A one-dimensional cluster A₂B₂C with contact forces

The real line holds two bosons A of mass 2, two bosons B of mass 1 and one particle C of mass 2. H = Σpᵢ²/2mᵢ + Σgᵢⱼδ(xᵢ − xⱼ) over ten pairs (ħ = 1), where g(AA) = −1, g(AB) = −4, g(AC) = −3, g(BB) = −2 and g(BC) = −1. Is A₂B₂C stable, and where is the bottom E of its spectrum?

Decimal bounds, including those on the margin of stability, are rounded outwards (lower ones down, upper ones up). Percentages come from the printed bounds.

A pair of reduced mass μ has the cusp exp(−κ|x|), with κ = −μg: κ(AA) = 1 × 1 = 1, κ(AB) = 4 × 2/3 = 8/3, κ(AC) = 3 × 1 = 3, κ(BB) = 2 × 1/2 = 1 and κ(BC) = 1 × 2/3 = 2/3. So A₂ is bound at −½ × 1 × 1 = −1/2, AB is bound at −½ × 8/3 × 4 = −16/3, AC is bound at −½ × 3 × 3 = −9/2, B₂ is bound at −½ × 1 × 2 = −1 and BC is bound at −½ × 2/3 × 1 = −1/3.

Hall–Post: the internal kinetic energy is the sum of the pairs' relative ones with weights (mᵢ + mⱼ)/8, and each weight divides that pair's energy. That gives E ≥ −(1/2)/(1/2) − 4 × (16/3)/(3/8) − 2 × (9/2)/(1/2) − 1/(1/4) − 2 × (1/3)/(3/8) = −245/3 ≥ −81.6667.

Barta: E is at least the least Hψ/ψ of any positive ψ. The product ψ of the ten cusps cancels every δ, and decays in each gap at the rate a = Σκ of the pairs spanning it. With vᵢ = −∂ᵢ ln ψ/mᵢ, the 16 orderings up to reflection have
ordering | a | v | Hψ/ψ = −Σ½mv² | probability, rounded to sum to 1
AABBC | 28/3, 50/3, 13, 22/3 | −14/3, −11/3, 11/3, 17/3, 11/3 | −643/9 | 0.0385
AABCB | 28/3, 50/3, 13, 7 | −14/3, −11/3, 11/3, 3, 7 | −679/9 | 0.0403
AACBB | 28/3, 50/3, 12, 7 | −14/3, −11/3, 7/3, 5, 7 | −233/3 | 0.0437
ABABC | 28/3, 11, 13, 22/3 | −14/3, −5/3, −1, 17/3, 11/3 | −161/3 | 0.0583
ABACB | 28/3, 11, 13, 7 | −14/3, −5/3, −1, 3, 7 | −173/3 | 0.0611
ABBAC | 28/3, 11, 32/3, 22/3 | −14/3, −5/3, 1/3, 5/3, 11/3 | −355/9 | 0.0711
ABBCA | 28/3, 11, 32/3, 28/3 | −14/3, −5/3, 1/3, 2/3, 14/3 | −409/9 | 0.0558
ABCAB | 28/3, 11, 11, 7 | −14/3, −5/3, 0, 2, 7 | −155/3 | 0.0722
ABCBA | 28/3, 11, 11, 28/3 | −14/3, −5/3, 0, 5/3, 14/3 | −139/3 | 0.0271
ACABB | 28/3, 32/3, 12, 7 | −14/3, −2/3, −2/3, 5, 7 | −179/3 | 0.0683
ACBAB | 28/3, 32/3, 11, 7 | −14/3, −2/3, −1/3, 2, 7 | −457/9 | 0.0745
BAABC | 7, 11, 13, 22/3 | −7, −2, −1, 17/3, 11/3 | −59 | 0.0778
BAACB | 7, 11, 13, 7 | −7, −2, −1, 3, 7 | −63 | 0.0815
BABAC | 7, 11, 32/3, 22/3 | −7, −2, 1/3, 5/3, 11/3 | −403/9 | 0.0948
BACAB | 7, 11, 11, 7 | −7, −2, 0, 2, 7 | −57 | 0.0481
BBAAC | 7, 12, 32/3, 22/3 | −7, −5, 2/3, 5/3, 11/3 | −161/3 | 0.0869
The least value, in AACBB, proves E ≥ −233/3 ≥ −77.6667. The probabilities go as 1/Πa, halved for ABCBA and BACAB with no separate mirror image, and averaging with their unrounded values gives E ≤ −55.3966.

The v need not be a gradient. Squaring ∂ᵢ + mᵢvᵢ proves E ≥ −max Σ½mv² whenever the separation speeds of two neighbours, before and after their exchange, add up to at least −2g: 2 for AA, 8 for AB, 6 for AC, 4 for BB and 2 for BC. The optimum rounds to this, with v reversed and negated in mirror images.
ordering | v | Σ½mv²
AABBC | −4.2, −3.2, 2.81, 4.81, 3.58 | 56.2125
AABCB | −4.11, −3.11, 3.07, 2.71, 5.94 | 56.26255
AACBB | −4, −3, 1.82, 4.18, 6.18 | 56.1448
ABABC | −5.05, −2.24, −0.25, 5.15, 3.86 | 56.23465
ABACB | −4.94, −2.07, −0.25, 3.06, 6.35 | 56.1334
ABBAC | −5.45, −2.22, −0.22, 2.38, 4.28 | 56.1737
ABBCA | −5.34, −1.63, 0.37, 0.94, 5.04 | 56.1977
ABCAB | −5.02, −1.61, −0.12, 2.57, 6.79 | 56.1678
ABCBA | −5.21, −1.43, 0, 1.43, 5.21 | 56.3331
ACABB | −4.54, −1.19, −0.01, 4.76, 6.76 | 56.2054
ACBAB | −4.84, −1.06, −0.55, 2.68, 6.97 | 56.1733
BAABC | −7.07, −1.88, −0.88, 5.03, 3.77 | 56.1646
BAACB | −6.94, −1.81, −0.81, 2.97, 6.23 | 56.24135
BABAC | −7.36, −2.59, −0.05, 2.04, 4.26 | 56.10335
BACAB | −6.81, −2.22, 0, 2.22, 6.81 | 56.2329
BBAAC | −7.01, −5.01, 0.45, 1.45, 4.1 | 56.2351
In BAACB, for instance, BA has 5.13 + 2.87 = 8 with ABACB, AA has 2 × 1 = 2, AC has 3.78 + 2.22 = 6 with BACAB and CB has 3.26 − 1.26 = 2 with BAABC. Hence E ≥ −56.3331.

For an upper bound, let the rate in a gap depend freely on the two groups that it separates: a = 9.6 for A–AB₂C, 6.8 for B–A₂BC, 7.8 for C–A₂B₂, 15.7 for A₂–B₂C, 11.5 for AB–ABC, 11.5 for AC–AB₂, 11.7 for B₂–A₂C and 12.8 for BC–A₂B.
ordering | probability, rounded to sum to 1 | v | Σ½mv² | contacts Σga
AABBC | 0.0408 | −4.8, −3.05, 2.9, 5, 3.9 | 64.26 | −9.6 − 62.8 − 25.6 − 7.8 = −105.8
AABCB | 0.0468 | −4.8, −3.05, 2.9, 3, 6.8 | 68.67 | −9.6 − 62.8 − 12.8 − 6.8 = −92
AACBB | 0.0512 | −4.8, −3.05, 2, 4.9, 6.8 | 71.47 | −9.6 − 47.1 − 11.7 − 13.6 = −82
ABABC | 0.0556 | −4.8, −1.9, −0.65, 5, 3.9 | 52.98 | −38.4 − 46 − 51.2 − 7.8 = −143.4
ABACB | 0.0638 | −4.8, −1.9, −0.65, 3, 6.8 | 57.39 | −38.4 − 46 − 38.4 − 6.8 = −129.6
ABBAC | 0.0619 | −4.8, −1.9, 0, 1.85, 3.9 | 43.48 | −38.4 − 23 − 46 − 23.4 = −130.8
ABBCA | 0.0503 | −4.8, −1.9, 0, 0.95, 4.8 | 48.79 | −38.4 − 23 − 11.5 − 28.8 = −101.7
ABCAB | 0.0711 | −4.8, −1.9, 0, 2.35, 6.8 | 53.49 | −38.4 − 11.5 − 34.5 − 27.2 = −111.6
ABCBA | 0.0252 | −4.8, −1.9, 0, 1.9, 4.8 | 49.69 | −38.4 − 11.5 − 11.5 − 38.4 = −99.8
ACABB | 0.0698 | −4.8, −0.95, −0.1, 4.9, 6.8 | 59.08 | −28.8 − 34.5 − 46.8 − 13.6 = −123.7
ACBAB | 0.0711 | −4.8, −0.95, 0, 2.35, 6.8 | 52.59 | −28.8 − 11.5 − 46 − 27.2 = −113.5
BAABC | 0.0786 | −6.8, −2.35, −0.65, 5, 3.9 | 56.78 | −27.2 − 11.5 − 51.2 − 7.8 = −97.7
BAACB | 0.0901 | −6.8, −2.35, −0.65, 3, 6.8 | 61.19 | −27.2 − 11.5 − 38.4 − 6.8 = −83.9
BABAC | 0.0875 | −6.8, −2.35, 0, 1.85, 3.9 | 47.28 | −27.2 − 46 − 46 − 23.4 = −142.6
BACAB | 0.0502 | −6.8, −2.35, 0, 2.35, 6.8 | 57.29 | −27.2 − 34.5 − 34.5 − 27.2 = −123.4
BBAAC | 0.0860 | −6.8, −4.9, 0.1, 1.85, 3.9 | 53.77 | −13.6 − 46.8 − 11.5 − 23.4 = −95.3
The unrounded entries give E ≤ −55.7645, and sums of 3, 8 and 24 such functions, with identical particles told apart and then symmetrized, give −55.8099, −55.9231 and −55.9547 (3.1 s).

Against E ≤ −55.9547, relative gaps are 46% for Hall–Post, 39% for Barta and 0.43% for the unrounded v, whose bound is −56.1942 (50 ms). Uncertified, the optimum's multipliers (and the trial state) give probability 0.095 (0.091) to BAACB, 0.078 (0.084) to BABAC and 0.082 (0.082) to BBAAC, the trial state's three likeliest orderings, while ⟨δ⟩ is 4.08 (4.18) for AA, 4.22 (4.18) for AB, 4.62 (4.62) for AC, 3.24 (3.22) for BB and 3.32 (3.34) for BC.

The same bound on the fragments gives thresholds of at least −35.1200 for C + A₂B₂, at least −30.2386 for B + A₂BC, at least −23.8345 for A + AB₂C, at least −18.9876 for AC + AB₂, at least −17.3480 for AB + ABC, at least −14.4784 for BC + A₂B, at least −12.6392 for B₂ + A₂C and at least −2.6672 for A₂ + B₂C. So A₂B₂C is stable, by at least 20.8347, or about 37% of |E|.